Proving the ground-state spin of a seven-site cluster with eight bonds as a hopping varies

The seven sites have one orbital each, and the eight bonds are 1–2–3–4–5, 1–3, 3–5, 3–6 and 3–7. The Hamiltonian is H = −Σ tᵢⱼhᵢⱼ + U Σ nᵢ↑nᵢ↓, where hᵢⱼ = Σσ (c†ᵢσ cⱼσ + h.c.) hops along a bond. The hopping tᵢⱼ is 0.5 on 1–2 and 4–5, and 1 on the other bonds, with U = 4.

Let H(λ) be this Hamiltonian with the hopping on 1–2 multiplied by λ. E(S) is the finite model's lowest energy with seven electrons and total spin S. Which spin is lowest at each point of 0.2 ≤ λ ≤ 1.6?

Lower bounds are rounded down, intervals where the spin is proved are rounded inwards, and those that contain a crossing outwards. Percentages come from the printed intervals.

Values on a grid prove nothing in between, but each E is a minimum of functions linear in λ, and so is concave. It therefore lies above the chord through any two lower bounds, between their points, and below the straight line ⟨H(λ)⟩ of any one trial state, whose slope is that state's hopping energy on the scaled bonds per unit λ. The lower bounds below come from verified Cholesky factorizations (the numbers of multiplets are 392 for S = 3/2 and 48 for S = 5/2; 1.0 s in all), and the lines from the lowest state at each point, rounded upwards.

λ | E(3/2) ≥ | line above E(3/2) | E(5/2) ≥ | line above E(5/2) | other spins ≥
0.2 | −2.6815 | −2.678 − 0.0168λ | −2.7002 | −2.7002 + 0.0007λ | −2.4065
0.8 | −2.6957 | −2.6711 − 0.0305λ | −2.7026 | −2.6956 − 0.0085λ | −2.5441
1 | −2.7023 | −2.2538 − 0.4483λ | −2.7046 | −2.6928 − 0.0116λ | −2.6247
1.6 | −3.0301 | −2.0352 − 0.6217λ | −2.7144 | −2.6803 − 0.0212λ | −2.9446

The lines above E(5/2) from λ = 0.2 and 0.8 meet at λ ≈ 0.500, at a height of −2.6999. The nearest rival chord, under E(3/2), is at −2.6886 there and clears both ends too, so S = 5/2 on that whole interval. Between λ = 1 and 1.6, the chord under E(3/2) minus the line −2.6928 − 0.0116λ above E(5/2) goes from 0.0021 to −0.31874, which gives S = 5/2 from 1 up to 1.0039. The points were chosen one at a time, each near the middle of a long stretch that was still open. Using every interval's chords and the lines from its two ends, they decide this much:

point added | proved | share of the range left open
0.2 and 1.6 | S = 5/2 on (0.2, 0.27); S = 3/2 on (1.25, 1.6) | 70%
0.8 | S = 5/2 on (0.2, 0.81); S = 3/2 on (1.09, 1.6) | 20%
1 | S = 5/2 on (0.2, 1.0039); S = 3/2 on (1.0058, 1.6) | 0.14%

The sextet and the quartet cross somewhere in 1.0039 ≤ λ ≤ 1.0058. At λ = 1 their lines' slopes are −0.0116 and −0.4483, so raising λ favours the quartet.